Building the Kantorovich potential of four electrons on 7 sites of a face-centred cubic lattice

A finite lattice model has four electrons, at most one per site. With coordinates in units of 1/√2, the sites are A (0,1,0), B (2,1,0), C (1,2,0), D (2,0,1), E (1,1,1), F (3,1,1), G (1,2,2). The softened Coulomb pair energy 200/√(r² + 1) is rounded to w = 141, 115, 100, 82 at squared distances r² = 1, 2, 3, 5. The mean occupations are ρ = A 0.4, B 0.55, C 0.9, D 0.9, E 0.55, F 0.4, G 0.3. A plan is a mixture of configurations (lists of occupied sites) with these means, and V is the least mean repulsion of any plan. No quantum state with these occupations has less.

The pair energies are
    B   C   D   E   F   G
A 115 141 100 141  82 100
B     141 141 141 141 100
C         100 141 100 115
D             141 141 100
E                 115 141
F                     100

Given any potential u on the sites, call a configuration's repulsion minus its sum of u its net energy. If c is the lowest of the 35 net energies, averaging gives V ≥ c + Σ u_i ρ_i. Start from the Hartree potential Σ_{j≠i} w_ij ρ_j, rounded: u = A 421, B 464, C 376, D 372, E 476, F 421, G 406. The lowest is ABFG, with c = 638 − 421 − 464 − 421 − 406 = −1074, so V ≥ −1074 + 1648.8 = 574.8.

If every lowest configuration has at most k electrons in a set S, but ρ(S) > k, raising u on S by δ gains δ(ρ(S) − k), until a fuller configuration ties. Each step scans many sets for an S with a large gain. It lists the configurations that are lowest, then one that ties with them soonest and its present net energy.
1. S = CD has ρ = 1.8 but gets none from ABFG. ABDG has 1 there, at 656 − 421 − 464 − 372 − 406 = −1007, so δ = 67. Now u = (421, 464, 443, 439, 476, 421, 406), c = −1074, V ≥ 695.4.
2. S = CE has ρ = 1.45 but gets none from ABDG, ABFG. ACDF has 1 there, at 664 − 421 − 443 − 439 − 421 = −1060, so δ = 14. Now u = (421, 464, 457, 439, 490, 421, 406), c = −1074, V ≥ 715.7.
3. S = ABCDE has ρ = 3.3 but gets at most 3 from ABDG, ABFG, ACDF. BCDE has 4 there, at 805 − 464 − 457 − 439 − 490 = −1045, so δ = 29. Now u = (450, 493, 486, 468, 519, 421, 406), c = −1161, V ≥ 724.4.
4. S = EFG has ρ = 1.25 but gets 1 from ABDG, ACDF, BCDE. ACEF has 2 there, at 720 − 450 − 486 − 519 − 421 = −1156, so δ = 5. Now u = (450, 493, 486, 468, 524, 426, 411), c = −1166, V ≥ 725.65.
5. S = CG has ρ = 1.2 but gets 1 from ABDG, ACDF, ACEF, BCDE, CDEF. BCDG has 2 there, at 697 − 493 − 486 − 468 − 411 = −1161, so δ = 5. Now u = (450, 493, 491, 468, 524, 426, 416), c = −1171, V ≥ 726.65.
6. S = ACDEG has ρ = 3.05 but gets 3 from ABDG, ACDF, ACEF, BCDE, BCDG, CDEF. ACDE has 4 there, at 764 − 450 − 491 − 468 − 524 = −1169, so δ = 2. Now u = (452, 493, 493, 470, 526, 426, 418), c = −1177, V ≥ 726.75.

The lowest configurations can now be mixed into ρ, and such a plan attains the bound:
probability | configuration | repulsion | sum of u
0.3 | BCDE | 141 + 141 + 141 + 100 + 141 + 141 = 805 | 1982
0.15 | ACDF | 141 + 100 + 82 + 100 + 100 + 141 = 664 | 1841
0.15 | BCDG | 141 + 141 + 100 + 100 + 115 + 100 = 697 | 1874
0.15 | CDEF | 100 + 141 + 100 + 141 + 141 + 115 = 738 | 1915
0.1 | ABDG | 115 + 100 + 100 + 141 + 100 + 100 = 656 | 1833
0.1 | ACEF | 141 + 141 + 82 + 141 + 100 + 115 = 720 | 1897
0.05 | ACDG | 141 + 100 + 100 + 100 + 115 + 100 = 656 | 1833
Hence V = 0.3·805 + 0.15·664 + 0.15·697 + 0.15·738 + 0.1·656 + 0.1·720 + 0.05·656 = 726.75, which is 97.18 below the mean field, Σ_{i<j} w_ij ρ_i ρ_j ≈ 823.93. Relative to that 97.18, the gap was 156% initially, 32% after step 1, 2.4% after step 3 and 0.10% after step 5.